Degenerate orbitals and ferromagnetism on a graph of eight sites and 16 bonds

N electrons have the one-particle Hamiltonian T for each spin, and a repulsion U > 0 on every site. Find the lowest eigenvalue E₀ and all ground states for
  (a) T = (−c₁†c₂ − c₁†c₃ + 2c₂†c₄ + 2c₂†c₅ + 4c₂†c₆ + c₃†c₄ + c₃†c₇ − c₃†c₈ + c₄†c₅ + 2c₄†c₆ + c₄†c₇ − c₄†c₈ + 2c₅†c₆ + c₅†c₇ + 2c₆†c₈ − c₇†c₈ + h.c.) + 3c₂†c₂ + 3c₆†c₆ + 3c₈†c₈; N = 2
  (b) T = (c₁†c₂ + c₁†c₃ + c₂†c₄ + c₂†c₅ + 2c₂†c₆ + c₃†c₄ + 2c₃†c₇ + 2c₃†c₈ + c₄†c₅ + 2c₄†c₆ + 2c₄†c₇ + 2c₄†c₈ + 2c₅†c₆ + c₅†c₇ + 2c₆†c₈ + 4c₇†c₈ + h.c.) + 6c₆†c₆ + 3c₇†c₇ + 3c₈†c₈; N = 2
  (c) T = (c₁†c₂ + c₁†c₃ + c₂†c₄ + c₂†c₅ + c₂†c₆ + c₃†c₄ + c₃†c₇ + c₃†c₈ + c₄†c₅ + c₄†c₆ + c₄†c₇ + c₄†c₈ + c₅†c₆ + c₅†c₇ + c₆†c₈ + c₇†c₈ + h.c.); N = 2
  (d) T = (2c₁†c₂ + c₁†c₃ + 2c₂†c₄ + 2c₂†c₅ + c₂†c₆ + 2c₃†c₄ + 2c₃†c₇ + c₃†c₈ + 4c₄†c₅ + 2c₄†c₆ + 4c₄†c₇ + 2c₄†c₈ + 2c₅†c₆ + c₅†c₇ + 2c₆†c₈ + 2c₇†c₈ + h.c.) − 3c₂†c₂ − 3c₃†c₃ + 3c₄†c₄ − 3c₆†c₆; N = 2

(a) With b = c₁ − c₂, c₁ − c₃, 2c₂ + c₄ + c₅ + 2c₆, c₃ + c₄ + c₇ − c₈, c₅ + c₇, c₆ + 2c₈, Σ b†b has T's hoppings and the diagonal (2, 5, 2, 2, 2, 5, 2, 5). So T = Σ b†b − 2Σ c†c, and as the squares and the repulsion are nonnegative, E₀ ≥ −2N = −4. Equality requires that no site is doubly occupied, and that all electrons are in orbitals that every b annihilates. These are spanned by
  φ₁ = (2, 2, 2, −3, −1, 0, 1, 0)
  φ₂ = (3, 3, 3, −2, 0, −2, 0, 1)
Filling each with spin up reaches the bound. Sites 7 and 8 belong to one orbital each, so in a ground state each orbital has just one electron. Where two orbitals overlap, avoiding double occupancy then makes their spins symmetric (Mielke and Tasaki). Some of the overlaps link φ₁ and φ₂ at site 1, so the ground states are one multiplet of spin 1, at E₀ = −4.

(b) With b = c₁ + c₂, c₁ + c₃, c₂ + c₄ + c₅ + 2c₆, c₃ + c₄ + 2c₇ + 2c₈, c₅ + c₇, 2c₆ + c₈, Σ b†b has T's hoppings and the diagonal (2, 2, 2, 2, 2, 8, 5, 5). So T = Σ b†b − 2Σ c†c, and E₀ ≥ −2N = −4. The null orbitals are
  φ₁ = (1, −1, −1, 1, 0, 0, 0, 0)
  φ₂ = (0, 0, 0, 0, 2, −1, −2, 2)
Sites 4 and 8 belong to one orbital each. No two orbitals overlap. That leaves free spins 1/2 and 1/2, or 4 ground states, at E₀ = −4.

(c) With b = c₁ + c₂, c₁ + c₃, c₂ + c₄ + c₅ + c₆, c₃ + c₄ + c₇ + c₈, c₅ + c₇, c₆ + c₈, Σ b†b has T's hoppings and the diagonal (2, 2, 2, 2, 2, 2, 2, 2). So T = Σ b†b − 2Σ c†c, and E₀ ≥ −2N = −4. The null orbitals are
  φ₁ = (1, −1, −1, 1, 0, 0, 0, 0)
  φ₂ = (0, 0, 0, 0, 1, −1, −1, 1)
Sites 4 and 8 belong to one orbital each. No two orbitals overlap. That leaves free spins 1/2 and 1/2, or 4 ground states, at E₀ = −4.

(d) With b = 2c₁ + c₂, c₁ + c₃, c₂ + 2c₄ + 2c₅ + c₆, c₃ + 2c₄ + 2c₇ + c₈, c₅ + c₇, c₆ + 2c₈, Σ b†b has T's hoppings and the diagonal (5, 2, 2, 8, 5, 2, 5, 5). So T = Σ b†b − 5Σ c†c, and E₀ ≥ −5N = −10. The null orbitals are
  φ₁ = (−4, 8, 4, −3, −1, 0, 1, 0)
  φ₂ = (−3, 6, 3, −2, 0, −2, 0, 1)
Sites 7 and 8 belong to one orbital each. Some of the overlaps link φ₁ and φ₂ at site 1, so the ground states are one multiplet of spin 1, at E₀ = −10.